Josephson array at offset charge 1/2 on the hexagonal diamond lattice: moment bootstrap

On the infinite hexagonal diamond lattice (puckered honeycomb layers, joined by axial bonds), each site has a phase θ and an integer charge n = −i∂/∂θ. A site has 3 layer bonds and 1 axial bond. With ν = n − 1/2 and θ_ij = θ_i − θ_j,
H = ½ Σ ν_i² − ½ Σ_layer cos θ_ij − (1/8) Σ_axial cos θ_ij.
Bound the ground-state energy per site, e.

Bounds and proved ranges are rounded outwards (lower ends down, upper ends up). Gaps come from the rounded bounds.

A first lower bound is an uncertainty relation. Let C + iS = ½ Σ_layer exp i(θ − θ_j) + (1/8) exp i(θ − θ_axial) around a site, so that C² + S² ≤ 169/64. For A = ν − i(1/2)S, A†A ≥ 0 reads ν² ≥ ½C − ¼S². A site's energy is at least ½ν² − ½C ≥ (1/8)C² − ¼C − 169/512, so e ≥ −233/512. Using instead ν² ≥ 1/4 and C ≤ 13/8 gives −11/16.

Trial states give the upper bounds −0.232 from a mean-field product with ⟨n⟩ = 0.50 and |⟨exp iθ⟩| = 0.75; −0.242 from a product of clusters of 4 sites.

The bootstrap works with the moments of a large periodic lattice's ground state, which stays a ground state when averaged over the space group, complex conjugation, the global phase and (θ, ν) → (−θ, −ν). Let 1 be a neighbour of site 0 across a layer bond and 2 be a neighbour across an axial bond, with a prime for another such neighbour, and average over the choices. Products are Weyl-ordered. Then
e = ½⟨ν²⟩ − ¾⟨cos(θ₀ − θ₁)⟩ − (1/16)⟨cos(θ₀ − θ₂)⟩.
Minimizing this under constraints that the ground state obeys gives a lower bound. For any operators O, the matrix ⟨O†O′⟩ is positive (positivity), and ⟨[H, O]⟩ = 0 (stationarity). As no O can lower the energy, the matrix G(O, O′) = ½⟨O†[H, O′] + O′†[H, O]⟩ is positive too (stability). For example,
⟨[H, ν₀ exp i(θ₀ − θ₁)]⟩ = −1/4 − ½⟨cos(θ₁ − θ₁′)⟩ − (1/16)⟨cos(θ₁ − θ₂)⟩ − ⟨ν₀ν₁ cos(θ₀ − θ₁)⟩ + ⟨ν₀² cos(θ₀ − θ₁)⟩ + ¼⟨cos(2θ₀ − 2θ₁)⟩ + ½⟨cos(2θ₀ − θ₁ − θ₁′)⟩ + (1/16)⟨cos(2θ₀ − θ₁ − θ₂)⟩ = 0
⟨[H, ν₀ exp i(θ₀ − θ₂)]⟩ = −1/16 − ¾⟨cos(θ₁ − θ₂)⟩ − ⟨ν₀ν₂ cos(θ₀ − θ₂)⟩ + ⟨ν₀² cos(θ₀ − θ₂)⟩ + (1/16)⟨cos(2θ₀ − 2θ₂)⟩ + ¾⟨cos(2θ₀ − θ₁ − θ₂)⟩ = 0
G(ν, ν) = ¾⟨cos(θ₀ − θ₁)⟩ + (1/16)⟨cos(θ₀ − θ₂)⟩
G(exp(iθ), exp(iθ)) = 1/2
G(ν exp(iθ), ν exp(iθ)) = 1/8 + (3/2)⟨ν²⟩ + ¾⟨cos(θ₀ − θ₁)⟩ + (1/16)⟨cos(θ₀ − θ₂)⟩
G(exp(iθ), ν exp(iθ)) = 1/4 + ⟨ν²⟩

The first rung is positivity for the operators 1, ν₀, and ν_j and exp ±iθ_0j for the 4 neighbours j of site 0. Later rungs add stationarity and stability, which grow with the moments in use, and these groups of operators (not counting any that the first rung has):
phases (17 operators): exp iθ within two steps
far (36 operators): ν and exp iθ_ij on bonds with an end within one step
two-step (36 operators): exp iθ_ik for two-step paths ijk that contain site 0
doubles (44 operators): exp 2iθ_ij on bonds at site 0, and exp ±i(θ_ji + θ_jk) for paths ijk that contain site 0
kicks (26 operators): exp iθ_i times 1, ν_i, ν_j or exp iθ_ij on the same bonds
currents (16 operators): ν_i exp ±iθ_ij there
integers: ⟨O†N(N − 1)O′⟩ is positive for phase factors O, as N = n₀ or n₀ + n_j is a whole number
Each dual certificate is checked in interval arithmetic. Its residual is controlled by a priori bounds from ⟨ν²⟩ ≤ 1.9, which holds because e is at most the energy of n = 0.

Each row keeps the earlier constraints. Where there was a choice, the first column shows the gap that each candidate would leave, and the best was taken. Gaps to −0.242 are relative to the best trial state's gain over the state n = 0, which is 1/8 + 0.242 = 0.367.
gap if added | added | moments | largest matrix | e ≥ | gap | seconds (other candidates excluded)
– | first rung | 13 | 14 | −0.384 | 39% | 0.02
phases 39%, far 34%, two-step 30%, doubles 25%, kicks 22%, currents 22%, integers 39%, stationarity 39%, stability 39% | kicks | 40 | 26 | −0.324 | 22% | 0.03
phases 20%, far 20%, two-step 21%, doubles 22%, currents 22%, integers 22%, stationarity 22%, stability 22% | far | 86 | 50 | −0.314 | 20% | 0.05
phases 19%, two-step 19%, doubles 19%, currents 17%, integers 20%, stationarity 19%, stability 19% | currents | 111 | 66 | −0.306 | 17% | 0.06
phases 17%, two-step 16%, doubles 15%, integers 16%, stationarity 15%, stability 14% | stability | 197 | 66 | −0.295 | 14% | 0.2
phases 14%, two-step 14%, doubles 13%, integers 14%, stationarity 14% | doubles | 528 | 110 | −0.289 | 13% | 0.9
phases 13%, two-step 13%, integers 13%, stationarity 13% | integers | 540 | 110 | −0.288 | 13% | 1
phases 13%, two-step 12%, stationarity 12% | two-step | 792 | 146 | −0.286 | 12% | 2
phases 12%, stationarity 12% | stationarity | 792 | 146 | −0.286 | 12% | 3
– | phases | 818 | 146 | −0.286 | 12% | 3
The last rung has 76 stationarity equations. Its gap is 15% without far, 14% without currents, 13% without doubles, 13% without stability and still 12% without any one of two-step, integers, stationarity, phases or kicks.

Some optimal moments of the first and last rungs follow. They are uncertified, and quantities at an optimum use their unrounded values. Extremizing a moment on the last rung, with the energy held below the best trial state's, proves a range for it. A dash marks a first-rung moment that isn't in e.
moment | first rung | last rung | proved range
⟨ν²⟩ | 0.30 | 0.45 | 0.37 to 0.58
⟨cos(θ₀ − θ₁)⟩ | 0.66 | 0.63 | 0.53 to 0.67
⟨cos(θ₀ − θ₂)⟩ | 0.64 | 0.58 | −0.19 to 0.65
⟨ν₀ν₁⟩ | – | −0.09 | −0.16 to 0.01
⟨cos(2θ₀ − 2θ₁)⟩ | – | 0.16 | 0.06 to 0.21
At the last optimum, G(exp(iθ), ν exp(iθ))² ≤ G(exp(iθ), exp(iθ)) G(ν exp(iθ), ν exp(iθ)) reads 0.698² ≤ 0.500 × 1.31. In all, −0.286 ≤ e ≤ −0.242. Fitted to the last rung's moments, the operator A ≈ ν₀ − 0.42i Σ_layer sin θ_0j − 0.22i Σ_axial sin θ_0j + 0.058i Σ_layer sin 2θ_0j + 0.02i Σ_axial sin 2θ_0j has ⟨A†A⟩ = 0.022 before rounding, against 0.45 for its first term alone, so its square is a nearly tight constraint.

With kicks, far, currents, stability and doubles added, at other Josephson couplings:
factor | e ≥ | trial state's e | ⟨ν²⟩
1/4 | −0.017 | 0.060 | 0.007 to 0.33
1/2 | −0.078 | −0.026 | 0.02 to 0.43
2 | −0.844 | −0.801 | 0.52 to 0.83
4 | −2.112 | −2.029 | 0.87 to 1.17